Laser alignment of 1,3-dioxetane at 200 GW/cm²

Treat 1,3-dioxetane (SMILES C1OCO1) as a rigid rotor with polarizabilities 4.25, 5.79 and 4.4 Å³ along its principal axes of inertia a, b and c (B3LYP/def2-SVPD), in a linearly polarized, nonresonant laser. With no angular momentum about the polarization, a state is a function of the polarization's direction n = (x, y, z) in that frame. In GHz, with L = −i n×∇ on the unit sphere, rounded rotational constants, a coupling of 0.3163 per Å³·GW/cm² and an isotropic shift dropped,

H = 13.74 L_x² + 13.57 L_y² + 7.499 L_z² − 97.4y² − 9.5z².

Ignoring nuclear spin, bound the ground level E, the distance δ to the lowest level that is odd under n → −n, and the alignment ⟨y²⟩. All claims are about this model, not about experiment.

Bounds, including derived ones, are rounded outwards (lower ones down, upper ones up). Percentages come from the printed numbers.

Write X = x², Y = y² and Z = z², so that X + Y + Z = 1. Since ‖(iL_x − w·yz)ψ‖² ≥ 0, L_x² ≥ w(Z − Y) − w²YZ for any real w, and cyclically for the other axes. The choices w = (−2.03, −0.67, 2.7) give

13.74 L_x² ≥ −27.8922(Z − Y) − 56.621166YZ,
13.57 L_y² ≥ −9.0919(X − Z) − 6.091573ZX,
7.499 L_z² ≥ 20.2473(Y − X) − 54.66771XY,

so H ≥ U ≈ −29.339X − 49.261Y − 28.3Z − 56.621YZ − 6.092ZX − 54.668XY. A quadratic on a triangle is lowest at a corner, or at a stationary point of an edge or of the inside. The corners give −29.339, −49.261 and −28.300, and the stationary points −54.875 at (0, 0.685, 0.315), −30.387 at (0.585, 0, 0.415), −54.782 at (0.318, 0.682, 0) and −54.988 at (0.139, 0.675, 0.185). Hence E ≥ −54.99, where the potential alone gives −97.4.

The table shows what each square is worth, with the other w's optimized again. If the w's add to zero, U is the local energy of the exponential of a quadratic form, as in Barta's method. Slack is the distance to the best upper bound below, −49.489857, relative to the zero-point energy 47.9.

choice | bound | slack
all three free | −54.99 | 11%
sum zero: (−2, −0.66, 2.66) | −55.01 | 12%
without 13.74 L_x² | −69.9 | 43%
without 13.57 L_y² | −55.30 | 12%
without 7.499 L_z² | −64.3 | 31%

Here the third free parameter gains almost nothing over Barta's form.

From above, |y|² has ⟨y²⟩ = 5/7 and energy 21.239·4/3 − 97.4·5/7 − 9.5/7, so E ≤ −42.60, too high by 14% of the zero-point energy. To converge, keep the spherical harmonics of one parity up to degree J (Ritz's upper bound), and among the rest replace the potential by −97.4. That lowers H and leaves only degree J + 2 coupled, while higher degrees lie above 7.499(J + 4)(J + 5) − 97.4.

J (even, odd) | E | odd level | δ | time
0, 1 | [−65, −35] | [−47.7, −39.1] | [−13, 26] | 10 ms
2, 3 | [−49.69, −48.92] | [−44.40, −44.28] | [4.52, 5.41] | 10 ms
4, 5 | [−49.4906, −49.4854] | [−44.37809, −44.37766] | [5.1073, 5.1130] | 10 ms
6, 7 | [−49.489869, −49.489857] | [−44.37804599, −44.37804535] | [5.11181, 5.11183] | 20 ms

This passes the three squares at J = 2. Without the laser δ would be 21.069, so it is now 0.24 of that. E is concave in the coefficient 97.4 of −y², with slope −⟨y²⟩. It is at least −48.8726 at 96.4 and −50.1096 at 98.4, and at most −49.4898 midway. So (−48.8726 + 49.4898)/1 ≤ ⟨y²⟩ ≤ (−49.4898 + 50.1096)/1, and the b axis of 1,3-dioxetane has 0.6172 ≤ ⟨y²⟩ ≤ 0.6198. The last Ritz state has means (0.169, 0.619, 0.212) for (X, Y, Z), uncertified.

Gaps and ratios use the printed bounds unless stated. Intermediate decimals and uncertified values are each rounded from full precision.